Free energy of the Ising ferromagnet on the kagome lattice with two types of bond

The infinite kagome lattice has sites A, B and C in each cell (x,y). With a bare letter meaning cell 0, the bonds of type 1 are the translates of A–B, A–C and B–C; those of type 2 are the translates of A–B(−1,0), A–C(0,−1) and B–C(1,−1). Each site has a spin + or −, and δᵢⱼ is 1 for equal spins and 0 otherwise. The Boltzmann weight has a factor 3^δᵢⱼ for each bond of type 1 and (6/5)^δᵢⱼ for each bond of type 2. Up to a shift of the energy's zero, that is H = −ΣJσᵢσⱼ with βJ₁ = 0.549 and βJ₂ = 0.091. Z sums these weights on a box of N sites with free boundaries. Bound p = lim (ln Z)/N, which is −βf per site.

Bounds are rounded outwards (lower ones down, upper ones up). Gaps and percentages come from the printed numbers.

Give the states +, − independent probabilities (6/7, 1/7) on every site. By Gibbs–Bogoliubov, p is at least any state's entropy plus its mean log weight, here 0.4101 + (37/49) ln 3 + (37/49) ln(6/5), so p ≥ 1.3773.

Order the sites by y, then x, then letter, and write the weight as a product of one factor W per site, which depends on that site and on a few earlier ones, its shield. Summing over the last site turns its W into a number R(shield), and so on backwards, so each site multiplies Z by between min R and max R. Moving a positive factor from some sites in one W to their translates in another leaves p unchanged, and can make R more even. Each site is numbered 0, and its shield 1, 2, … is the first k of its list.
A: B(−1,0), C(0,−1), C(1,−1), C(−1,0), C(2,−1), C(−2,0), C(3,−1), C(4,−1), C(−3,0), C(5,−1), C(−4,0)
B: A, C(1,−1), C(2,−1), C(−1,0), C(3,−1), C(−2,0), C(4,−1), C(−3,0), C(5,−1), C(−4,0), C(6,−1)
C: B, A, C(−1,0), C(2,−1), C(−2,0), C(1,−1), C(3,−1), C(−3,0), C(4,−1), C(−4,0), C(5,−1)
Shield states are listed up to reversing all spins.

With nothing moved, only the sites that interact with site 0 matter.
A: W = (6/5)^(δ₀₁ + δ₀₂), so R(++) = 36/25 + 1 = 61/25, R(+−) = 2×6/5 = 12/5.
B: W = 3^δ₀₁ · (6/5)^δ₀₂, so R(++) = 18/5 + 1 = 23/5, R(+−) = 3 + 6/5 = 21/5.
C: W = 3^(δ₀₁ + δ₀₂), so R(++) = 9 + 1 = 10, R(+−) = 2×3 = 6.
Hence 12/5 × 21/5 × 6 ≤ e^(3p) ≤ 61/25 × 23/5 × 10, and 1.367 ≤ p ≤ 1.574.

At k = 2, move factors from 1,2 of C to 0,1 of B.
A: W = (6/5)^(δ₀₁ + δ₀₂), so R(++) = 36/25 + 1 = 61/25, R(+−) = 2×6/5 = 12/5.
B: W = 3^δ₀₁ · (6/5)^δ₀₂ · (5/3)^δ₀₁, so R(++) = 6 + 1 = 7, R(+−) = 5 + 6/5 = 31/5.
C: W = 3^(δ₀₁ + δ₀₂) · (3/5)^δ₁₂, and R = 27/5 + 3/5 = 6 always.
Hence 12/5 × 31/5 × 6 ≤ e^(3p) ≤ 61/25 × 7 × 6, and 1.497 ≤ p ≤ 1.544.

At k = 3, move factors from 1,2 of A to 0,2 of B; 1,3 of A to 0,3 of B; 1,2 of B to 0,3 of A and 1,2 of C to 0,1 of B.
A: W = (6/5)^(δ₀₁ + δ₀₂) · (58/59)^δ₁₂ · (79/80)^δ₁₃ · (8/7)^δ₀₃, so R(+++) = 1.5976 + 0.9708 = 2.5684, R(++−) = 1.4156 + 1.1235 = 2.5391, R(+−+) = 1.3543 + 1.1850 = 2.5393, R(+−−) = 1.2000 + 1.3714 = 2.5714.
B: W = 3^δ₀₁ · (6/5)^δ₀₂ · (59/58)^δ₀₂ · (80/79)^δ₀₃ · (7/8)^δ₁₂ · (5/3)^δ₀₁, so R(+++) = 5.4081 + 0.8750 = 6.2831, R(++−) = 5.3405 + 0.8861 = 6.2266, R(+−+) = 5.0633 + 1.2207 = 6.2840, R(+−−) = 5.0000 + 1.2361 = 6.2361.
C: W = 3^(δ₀₁ + δ₀₂) · (3/5)^δ₁₂, and R = 27/5 + 3/5 = 6 always.
Hence, rounding outwards, 2.5390 × 6.2265 × 6 ≤ e^(3p) ≤ 2.5715 × 6.2840 × 6, and 1.5174 ≤ p ≤ 1.5248.

At k = 5, move factors from 1,2 of A to 0,2 of B; 1,3 of A to 0,3 of B; 2,3 of A to 3,0 of C; 1,2 of B to 0,3 of A; 1,3 of B to 0,5 of A and 1,2 of C to 0,1 of B.
A: W = (6/5)^(δ₀₁ + δ₀₂) · (58/59)^δ₁₂ · (77/78)^δ₁₃ · (93/94)^δ₂₃ · (81/71)^δ₀₃ · (116/115)^δ₀₅, so R(+++++) = R(+++−+) = 2.5511, R(++++−) = R(+++−−) = 1.5773 + 0.9685 = 2.5458, R(++−++) = R(++−−+) = 2.5494, R(++−+−) = R(++−−−) = 2.5469, R(+−+++) = R(+−+−+) = 2.5478, R(+−++−) = R(+−+−−) = 2.5464, R(+−−++) = R(+−−−+) = 2.5520, R(+−−+−) = R(+−−−−) = 1.18723 + 1.36623 ≈ 2.5535.
B: W = 3^δ₀₁ · (6/5)^δ₀₂ · (59/58)^δ₀₂ · (78/77)^δ₀₃ · (71/81)^δ₁₂ · (115/116)^δ₁₃ · (5/3)^δ₀₁, so R(++−++) = R(++−+−) = R(++−−+) = R(++−−−) = 5.34994 + 0.88793 ≈ 6.2379, R(+−+++) = R(+−++−) = R(+−+−+) = R(+−+−−) = 5.02127 + 1.21017 ≈ 6.2314, R(+−−++) = R(+−−+−) = R(+−−−+) = R(+−−−−) = 5.0000 + 1.2365 = 6.2365, and otherwise R = 6.2417.
C: W = 3^(δ₀₁ + δ₀₂) · (94/93)^δ₀₃ · (3/5)^δ₁₂, so R(+++++) = R(++++−) = R(+++−+) = R(+++−−) = 846/155 + 3/5 = 939/155, R(++−++) = R(++−+−) = R(++−−+) = R(++−−−) = 27/5 + 94/155 = 931/155, and otherwise R = 187/31.
Hence, rounding outwards, 2.5457 × 6.2314 × 931/155 ≤ e^(3p) ≤ 2.5535 × 6.2417 × 939/155, and 1.5189 ≤ p ≤ 1.5234.

Next, arbitrary moved factors are optimized for each side separately, the lower one by a local search. The upper bound is then the Markov entropy decomposition, which replaces the entropy per site by that of a site given its shield. Gaps are relative to Δ = p − 1.3336, the gain over uniformly random states, which is 0.188 at the midpoint of the best bounds.
k | shield states | p ≥ | p ≤ | gap/Δ | time
2 | 6 | 1.501 | 1.543 | 22% | 0.09 s
3 | 12 | 1.5192 | 1.5232 | 2.1% | 0.1 s
4 | 24 | 1.5197 | 1.5227 | 1.6% | 0.1 s
5 | 48 | 1.52104 | 1.52140 | 0.19% | 0.1 s
7 | 192 | 1.521203 | 1.521223 | 0.011% | 0.3 s
9 | 768 | 1.5212125 | 1.5212140 | 0.00080% | 3 s
11 | 3,072 | 1.52121320 | 1.52121331 | 5.9×10⁻⁵% | 9 s

Adding C(1,−1) for A, C(2,−1) for B and C(−1,0) for C at k = 3 divides the gap by 11, while adding C(−1,0) for A, C(−1,0) for B and C(2,−1) for C at k = 4 removes 25% of it. The Bethe approximation, 1.4816, lies 21% of Δ below the best lower bound. At k = 7, the upper bound is 1.574 with nothing moved, no better with one-site factors, 1.521226 with pairs, no better with triples and 1.521223 with four-site factors, as with all factors.

The local distribution that attains the k = 11 upper bound has, uncertified, ⟨δᵢⱼ⟩ = 0.834 on type 1 and ⟨δᵢⱼ⟩ = 0.551 on type 2, against 0.755 and 0.755 in the product state. With the weight (6/5)^(δᵢⱼ) changed to w^(δᵢⱼ), w = 200/167 gives p ≤ 1.52011247 and w = 1503/1250 gives p ≤ 1.52231542. As p is convex in ln w, with slope ⟨δᵢⱼ⟩ on type 2, chords to p ≥ 1.52121320 prove 0.55091 ≤ ⟨δᵢⱼ⟩ ≤ 0.55167, averaged over bonds of type 2.